Zero-point energy of ¹²¹Sb¹⁹F⁺ from local energies

The ²Π state of ¹²¹Sb¹⁹F⁺, not rotating and with electron spin ignored, is modelled in cm⁻¹ on the whole line by

H = −2.967 d²/dx² + V, V = 41970y² − 700y³ + 3700y⁴, y = 1 − e⁻ˣ < 1.

Here x = 1.7(r − 1.862) for a bond length r in Å, and the reduced mass 16.418 u gives the kinetic coefficient K = 2.967. V was fitted to B3LYP/def2-TZVPP energies from 1.67 to 2.16 Å (rms error 2 cm⁻¹ about its unrounded minimum) and made to keep a single well outside that range; the rounded numbers define H.

Enclose the lowest eigenvalue E₀, and test the spectroscopic formulas for ¹²¹Sb¹⁹F⁺ against it. All claims are about this model, not about experiment.

Bounds, including any figure marked "at least", are rounded outwards (lower ones down, upper ones up). Slacks and percentages come from the printed numbers.

Expanding, V = 41970(x² − 1.017x³ + 0.6965x⁴ + …). Perturbation theory then gives levels Y₀₀ + ωₑ(v + ½) − ωₑxₑ(v + ½)², with ωₑ = 2√(2.967·41970) = 705.761971, ωₑxₑ = 2.650427 and Dunham's constant Y₀₀ = 0.104092.

A Morse curve D(y − η)² has levels (2v + 1)√(KD)(1 − η) − K(v + ½)². With D = 41965 and η = 3.2×10⁻⁵, V minus that curve is about −4.297×10⁻⁵ + 2.686y + 5y² − 700y³ + 3700y⁴, which is at least −0.055 (lowest at y = −0.031). So

E₀ ≥ √(2.967·41965)·0.999968 − 2.967/4 − 0.055 ≥ 352.05.

For A = d/dx + W(y), H = K A†A + U with U = V − KW² + K(1 − y)dW/dy, so E₀ ≥ min U. A linear W repeats the Morse comparison. A term wy² in W would cancel the −700y³ at w ≈ −0.991, and keeps U bounded below for |w| < √(3700/2.967) = 35.3. Take

W = −0.5083 + 118.98y − 0.98y²,
U ≈ 352.247 + 0.04471y − 28.71y² − 8.093y³ + 3697y⁴.

U has minima 352.191 at y = −0.062 and 352.192 at y = 0.063, so E₀ ≥ 352.19. That removes 52% of the Morse bound's slack. It is still 0.13 under the best upper bound below, 352.3216216. In an uncertified grid solution the discarded K⟨A†A⟩ accounts for 0.00014 cm⁻¹, and the rest is the mean of U above the bound.

From above, take φ = exp(−118.49x − 119e⁻ˣ). Integrating by parts, 238⟨yⁿ⁺¹⟩ = (1.02 − n)⟨yⁿ⟩ + n⟨yⁿ⁻¹⟩, so ⟨y⟩ = 0.004286, ⟨y²⟩ = 0.00420204082, ⟨y³⟩ = 1.8712×10⁻⁵ and ⟨y⁴⟩ = 5.28112×10⁻⁵. The kinetic energy is 2.967·118.49/2, and

E₀ ≤ ⟨H⟩ ≈ 175.779915 + 176.359653 − 0.013098 + 0.195402, at most 352.32188.

The local energy Hφ/φ ≈ 352.301 + 7.061y − 45.69y² − 700y³ + 3700y⁴ has variance σ² = 0.54057. Also V ≥ 42000y² − 2, which puts E₁ above 1050. Temple's inequality, E₀ ≥ ⟨H⟩ − σ²/(E₁ − ⟨H⟩), then lowers ⟨H⟩ by 0.54057/(1050 − 352.32188) ≈ 0.000775, to E₀ ≥ 352.32109.

Now multiply φ by a polynomial F(y). Any positive ψ gives Barta's bound E₀ ≥ min Hψ/ψ, which is the factorization with W = −ψ′/ψ; a linear program chooses F for it. Temple's bound uses the F of lowest energy (Ritz's). Each slack is the distance below 352.3216216, relative to the anharmonic shift |E₀ − ωₑ/2| = 0.559.

degree ≤ | Barta | slack | Temple | slack | Ritz (upper) | time
0 | 351.81 | 92% | 352.32109 | 0.095% | 352.32188 | 100 ms
2 | 352.03 | 52% | 352.32124 | 0.068% | 352.32177 | 400 ms
4 | 352.20 | 22% | 352.3216197 | 0.00034% | 352.3216220 | 500 ms
6 | 352.3195 | 0.38% | 352.3216214 | 3.6×10⁻⁵% | 352.3216216 | 700 ms
8 | 352.321525 | 0.017% | 352.3216215 | 1.8×10⁻⁵% | 352.3216216 | 1.5 s

Barta's certificate for degree ≤ 4 is F = 1 − 0.00154y + 0.007y² + 0.345y³ + 0.12y⁴. Its local energy dips to 352.205 at y = −0.065 and 352.206 at y = 0.062, while φ has an rms width of 0.065 in y. Sturm's theorem shows that neither F nor (H − 352.2)(Fφ)/φ has a root with y ≤ 1.

Barta's bound passes Temple's for φ alone at degree 8. For ¹²¹Sb¹⁹F⁺ the best enclosure is 352.3216215 ≤ E₀ ≤ 352.3216216 cm⁻¹. Hence ωₑ/2 = 352.881 is too high by at least 0.55, ωₑ/2 − ωₑxₑ/4 = 352.218 is too low by at least 0.10 and ωₑ/2 − ωₑxₑ/4 + Y₀₀ = 352.322471 is too high by at least 0.00084.

Gaps and ratios use the printed bounds unless stated. Intermediate decimals and uncertified values are each rounded from full precision. The final lower bound is the table's at degree 8, and the worked certificates are lower rungs.